Lattice gas on the ruby lattice, with a hard core, V₄, V₅ and V₆

The infinite ruby lattice has sites (−1,−1), (2,−1), (1,1), (3,1), (−1,2), (1,3), repeated with periods (5,0) and (0,5), with metric R² = x² + xy + y². Each site has an occupation n = 0 or 1, and H = Σ V nᵢnⱼ, counting each pair once, with couplings labelled by symmetry class. No two particles may form a pair of class 1, 2 or 3.

class | R² | example | pairs per site
1 | 3 | (2,−1) to (1,1) | 1
2 | 4 | (1,1) to (3,1) | 1
3 | 7 | (4,−1) to (1,1) | 1
4 | 9 | (−2,1) to (1,1) | 1
5 | 12 | (−1,−1) to (1,1) | 1/2
6 | 13 | (1,1) to (4,2) | 2

Bound the least energy per site E₀ at each density θ from 0 to close packing, for (V₄, V₅, V₆) = (10, 1, −6), (−20, 5, −3), (4, 3, 2) and (−4, 2, 3).

With spatial averages θ = ⟨n⟩ and P = ⟨nᵢnⱼ⟩, the energy per site is E = V₄P₄ + (1/2)V₅P₅ + 2V₆P₆. An inequality that holds in every state of a small cluster can be averaged over all the cluster's symmetry images. That makes it a linear constraint on these moments in any configuration, periodic or not. Below, a, b, c, … are the values on a cluster's sites, in order, and brackets give the classes of their pairs. Coexisting domains of two structures attain the chord between their points (θ, E). Kanamori's method proves a chord to be E₀ by writing E minus the chord as a sum of nonnegative terms.

For (10, 1, −6), E = 10P₄ + (1/2)P₅ − 12P₆. A search of periodic cells suggests these structures, with moments (θ, P₄, P₅, P₆):
I: the empty lattice; (0, 0, 0, 0); E = 0
II: particles only at (3,1), (−1,4), with periods (5,0), (−5,10) (12-site cell); (1/6, 0, 0, 1/12); E = −1
III: particles only at (4,−3), (−7,1), (1,1), (6,1), (2,4), (1,8), with periods (5,5), (10,−10) (24-site cell); (1/4, 0, 1/6, 1/8); E = −17/12

On the triangle a (1,1), b (4,2), c (2,4) [bc excluded; ab, ac in class 6], the integer N = b+c−a has ⟨N⟩ = θ and ⟨N²⟩ = 3θ − 4P₆, so N(N−1) ≥ 0 gives L₁ = θ − 2P₆ ≥ 0.
Chord I–II is exact, as E + 6θ = 6L₁ + 10P₄ + (1/2)P₅ ≥ 0.
On the regular hexagon a (1,−2), b (−1,−1), c (2,−1), d (−2,1), e (1,1), f (−1,2) [ab, ac, bd, ce, df, ef excluded; ad, ae, bc, bf, cf, de in 4; af, be, cd in 5], N = a+b+c+d+e+f has ⟨N⟩ = 6θ and ⟨N²⟩ = 6θ + 12P₄ + 6P₅, so (N−1)(N−2) ≥ 0 gives L₂ = 1 − 6θ + 6P₄ + 3P₅ ≥ 0.
Chord II–III is exact, as E − (−5θ − 1/6) = 6L₁ + (1/6)L₂ + 9P₄ ≥ 0.
On the rectangle a (2,−1), b (4,−1), c (1,1), d (3,1) [all pairs excluded], only one particle fits, so L₃ = 1 − 4θ ≥ 0.
Also 1/4 − θ = (1/4)L₃, so III is close-packed.

So at chemical potential μ the ground state has θ = 1/6 for −6 < μ < −5. A linear program at fixed θ also bounds E₀, starting from the range that the one-site moment leaves each term alone (Fréchet's inequalities). The table gives its bound at the θ of II and III as larger clusters are admitted, and the worst gap there, relative to |E| = 17/12 of III.

θ | 1/6 | 1/4 | gap
each term alone (Fréchet) | −2 | −3 | 112%
plus L on ≤ 3 sites | −1 | −3/2 | 5.9%
plus L on ≤ 4 sites | −1 | −3/2 | 5.9%
plus L on ≤ 6 sites | −1 | −17/12 | 0

For (−20, 5, −3), E = −20P₄ + (5/2)P₅ − 6P₆. The candidates are:
I: θ = 0, E = 0
IV: particles only where 4x − y ≡ 1, 13 mod 15 (18-site cell); (1/6, 1/6, 0, 0); E = −10/3
V: particles only at (−6,−6), (−3,−6), (2,−6), (−6,−3), (1,−2), (−2,1), (1,1), (8,1), (4,2), (−6,4), (1,6), (6,8), with periods (15,0), (0,15) (54-site cell); (2/9, 1/9, 0, 1/9); E = −26/9
VI: particles only at (1,−2), (1,1), (2,4), with periods (5,0), (−5,10) (12-site cell); (1/4, 1/12, 0, 1/8); E = −29/12

On (2,−1), (3,1), (−1,2) [ab excluded; ac in 4; bc in 6], (a+b−c)(a+b−c−1) ≥ 0 gives L₄ = θ − P₄ − P₆ ≥ 0.
Chord I–IV is exact, as E + 20θ = 20L₄ + (5/2)P₅ + 14P₆ ≥ 0.
On a (2,−1), b (4,−1), c (1,1), d (3,1), e (−1,2), f (4,2), g (1,3), k (2,4), add these lines, whose means follow the arrows:
  b − (c + d + g + k) → −3θ
  −ae − 2bf → −3P₄
  ck − bg → 0, in class 6
  ek − bk → 0, in a further class 7, with R² = 19
Over 26 allowed states the least sum is −1, so L₅ = 1 − 3θ − 3P₄ ≥ 0.
Chord IV–V is exact, as E − (8θ − 14/3) = 6L₄ + (14/3)L₅ + (5/2)P₅ ≥ 0.
Chord V–VI is exact, as E − (17θ − 20/3) = 3L₁ + (20/3)L₅ + (5/2)P₅ ≥ 0.
So θ = 1/6 for −20 < μ < 8 and θ = 2/9 for 8 < μ < 17. At θ = 1/6 the linear program's bound, with Fréchet's inequalities always kept, drops from −10/3 to −23/6 without L₄. No other single L matters there.

For (4, 3, 2), E = 4P₄ + (3/2)P₅ + 4P₆. The candidates are:
I: θ = 0, E = 0
VII: particles only where y ≡ 3 mod 5 (6-site cell); (1/6, 0, 0, 0); E = 0
VIII: particles only at (4,−3), (−1,−1), (3,1), (−3,4), with periods (5,5), (−5,10) (18-site cell); (2/9, 0, 1/9, 1/18); E = 7/18
III: θ = 1/4, E = 3/4

Chord I–VII is exact, as E = 4P₄ + (3/2)P₅ + 4P₆ ≥ 0.
On a (1,−4), b (3,−4), c (−1,−3), d (4,−3), e (1,−2), f (−3,−1), g (−1,−1), k (2,−1), l (4,−1), m (−4,1), o (−2,1), p (1,1), r (3,1), s (−1,2), t (−4,3), u (1,3), v (−3,4), w (−1,4), add:
  −(a + b + c + d + f + l + m + r + t + u + v + w) − 2(e + g + k + o + p + s) → −24θ
  eo + ep + gk + gs + ks + op → 6P₄
  ad + af + ak + bc + bg + bl + cm + co + dp + dr + ef + el + ft + gt + ku + lu + ms + mv + ow + pv + rs + rw + tw + uv → 24P₆
Over 729 allowed states the least sum is −4, so L₆ = 2 − 12θ + 3P₄ + 12P₆ ≥ 0.
Chord VII–VIII is exact, as E − (7θ − 7/6) = (1/2)L₂ + (1/3)L₆ ≥ 0.
On a (2,−1), b (4,−1), c (1,1), d (3,1), e (1,3) [ab, ac, ad, bc, bd, cd, ce, de excluded; ae, be in 6], N = a+b+c+d+e has ⟨N⟩ = 5θ and ⟨N²⟩ = 5θ + 4P₆, so (N−1)(N−2) ≥ 0 gives L₇ = 1 − 5θ + 2P₆ ≥ 0.
Chord VIII–III is exact, as E − (13θ − 5/2) = (1/2)L₂ + 2L₇ + P₄ ≥ 0.
So θ = 1/6 for 0 < μ < 7 and θ = 2/9 for 7 < μ < 13. At θ = 1/4 the linear program's bound drops from 3/4 to 1/2 without L₂ and 7/12 without L₇. No other single L matters there.

For (−4, 2, 3), E = −4P₄ + P₅ + 6P₆. The candidates are:
I: θ = 0, E = 0
IV: θ = 1/6, E = −2/3
IX: particles only at (2,−6), (−4,−2), (1,−2), (−2,1), (1,1), (4,4), (7,4), (−4,6), (4,7), (−1,9), with periods (10,−10), (5,15) (48-site cell); (5/24, 1/8, 0, 1/48); E = −3/8
VI: θ = 1/4, E = 5/12

Chord I–IV is exact, as E + 4θ = 4L₄ + P₅ + 10P₆ ≥ 0.
On a (1,−4), b (3,−4), c (−1,−3), d (4,−3), e (1,−2), f (6,−2), g (−3,−1), k (−1,−1), l (2,−1), m (4,−1), o (−4,1), p (−2,1), r (1,1), s (3,1), t (−1,2), u (4,2), v (−4,3), w (1,3), β (−3,4), γ (−1,4), add:
  f + u − (e + k + m + p + s + t) − 2(a + c + g + l + o + r + v + β) − 3(b + d + w + γ) → −32θ
  −(ep + er + kt + lt) − 2(kl + pr) − 4(fs + mu) → −16P₄
  3(ad + bm + sγ + wβ) + 2(ag + bc + co + eg + gv + ot + oβ + vγ) + al + cp + dr + ds + kv + lw + mw + rβ − (em + fl + ru + st) → 32P₆
  3(bf + uγ) − (ap + cl + dk + kβ + pw + rv) → 0, in class 7
  cd + vw − (ef + tu) → 0, in a further class 8′, with R² = 25
Over 1,755 allowed states the least sum is −8, so L₈ = 1 − 4θ − 2P₄ + 4P₆ ≥ 0.
Chord IV–IX is exact, as E − (7θ − 11/6) = (1/3)L₅ + (3/2)L₈ + P₅ ≥ 0.
Chord IX–VI is exact, as E − (19θ − 13/3) = (4/3)L₅ + 3L₇ + P₅ ≥ 0.
So θ = 1/6 for −4 < μ < 7 and θ = 5/24 for 7 < μ < 19.

The searches whose results were kept took 0.7 s, with candidate clusters and inequalities already listed.